Relaxation rate of a birth–death process with division

A count n = 0, 1, 2, … rises by one at rate b(n) = 0.5 + 3n (inflow + division) and falls by one at rate d(n) = 0.2n(n + 5) (recombination with an excess partner). Bound the generator's gap Δ, with no cut-off on n.

Bounds are rounded outwards (lower ones down, upper ones up), and the constant B in Hardy's inequality is rounded up. Percentages come from the printed bounds.

For any observable f, the differences f(n+1) − f(n) decay under a tridiagonal matrix whose row n is −d(n), a(n) = b(n) + d(n+1), −b(n+1). Constants drop out, so its lowest level is Δ. A positive trial vector with successive ratios v(n) gives Chen's Barta-type bound Δ ≥ inf κ(n), κ = a(n) − d(n)/v(n−1) − b(n+1)v(n).
With v = 1, κ = 0.4n − 1.8, and runs −1.8, −1.4, −1, −0.6, −0.2, 0.2, …. Its least value is at n = 0, and gives no bound.

From π(n+1)/π(n) = b(n)/d(n+1), the equilibrium π runs 0.060, 0.025, 0.031, 0.042, 0.056, 0.070, 0.082, 0.090, 0.093, 0.091, 0.083, 0.072, 0.059, 0.046, 0.034, 0.024, 0.016, 0.011, 0.0066, 0.0040, 0.0023, …, with median 8 and peaks at 0 and 8. Hardy's inequality gives Δ ≥ 1/(4B), where B is the largest product of a tail's probability and the resistance Σ1/(πb) between it and the median. From the unrounded π, the largest on each side are 0.0599 × 55.8 for n ≤ 0 and 0.278 × 1.24 for n ≥ 11. So Δ ≥ 1/(4 × 3.35) ≥ 0.0746.

To force κ ≥ x, take p(n) = b(n+1)v(n) from the pivots p(n) = a(n) − x − b(n)d(n)/p(n−1):
n | b | d | a | p at x = 0.303, rounded down | at 0.304, up
0 | 0.5 | 0 | 1.7 | 1.397 | 1.396
1 | 3.5 | 1.2 | 6.3 | 2.9905 | 2.9875
2 | 6.5 | 2.8 | 11.3 | 4.911 | 4.904
3 | 9.5 | 4.8 | 16.7 | 7.1117 | 7.0975
4 | 12.5 | 7.2 | 22.5 | 9.5417 | 9.5155
5 | 15.5 | 10 | 28.7 | 12.152 | 12.107
6 | 18.5 | 13.2 | 35.3 | 14.901 | 14.826
7 | 21.5 | 16.8 | 42.3 | 17.757 | 17.634
8 | 24.5 | 20.8 | 49.7 | 20.698 | 20.498
9 | 27.5 | 25.2 | 57.5 | 23.715 | 23.388
10 | 30.5 | 30 | 65.7 | 26.813 | 26.274
11 | 33.5 | 35.2 | 74.3 | 30.018 | 29.116
12 | 36.5 | 40.8 | 83.3 | 33.386 | 31.849
13 | 39.5 | 46.8 | 92.7 | 37.026 | 34.354
14 | 42.5 | 53.2 | 102.5 | 41.131 | 36.382
15 | 45.5 | 60 | 112.7 | 46.023 | 37.359
16 | 48.5 | 67.2 | 123.3 | 52.18 | 35.756
17 | 51.5 | 74.8 | 134.3 | – | 26.261
18 | 54.5 | 82.8 | 145.7 | – | −26.44
As p(16) ≥ b(17), continue with v = 1. Then κ(17 + j) − 0.303 ≥ 0.4j + 4.697 ≥ 0, so Δ ≥ 0.303. The pivot −26.44 shows that a finite block has a level at or below 0.304, so Δ ≤ 0.304.

The same two tests, with x optimized:
pivots kept | tail v | Δ ≥ | Δ ≤ | width over the best upper bound | seconds
4 | 1 | none | 0.505 | – | 0.03
7 | 1 | none | 0.363 | – | 0.02
11 | 1 | 0.275 | 0.318 | 14% | 0.02
15 | 1 | 0.3017 | 0.3062 | 1.5% | 0.02
19 | 1 | 0.30347 | 0.30390 | 0.14% | 0.03
22 | 1 | 0.303576 | 0.303633 | 0.019% | 0.03
26 | 1 | 0.303588 | 0.303591 | <0.001% | 0.02

So 0.303588 ≤ Δ ≤ 0.303591, a width of under 0.001% of the upper bound. Hardy reaches 25% of that bound. The test function n has ⟨b⟩/Var n ≈ 24.4/18.6, about 4.32 times that bound (uncertified).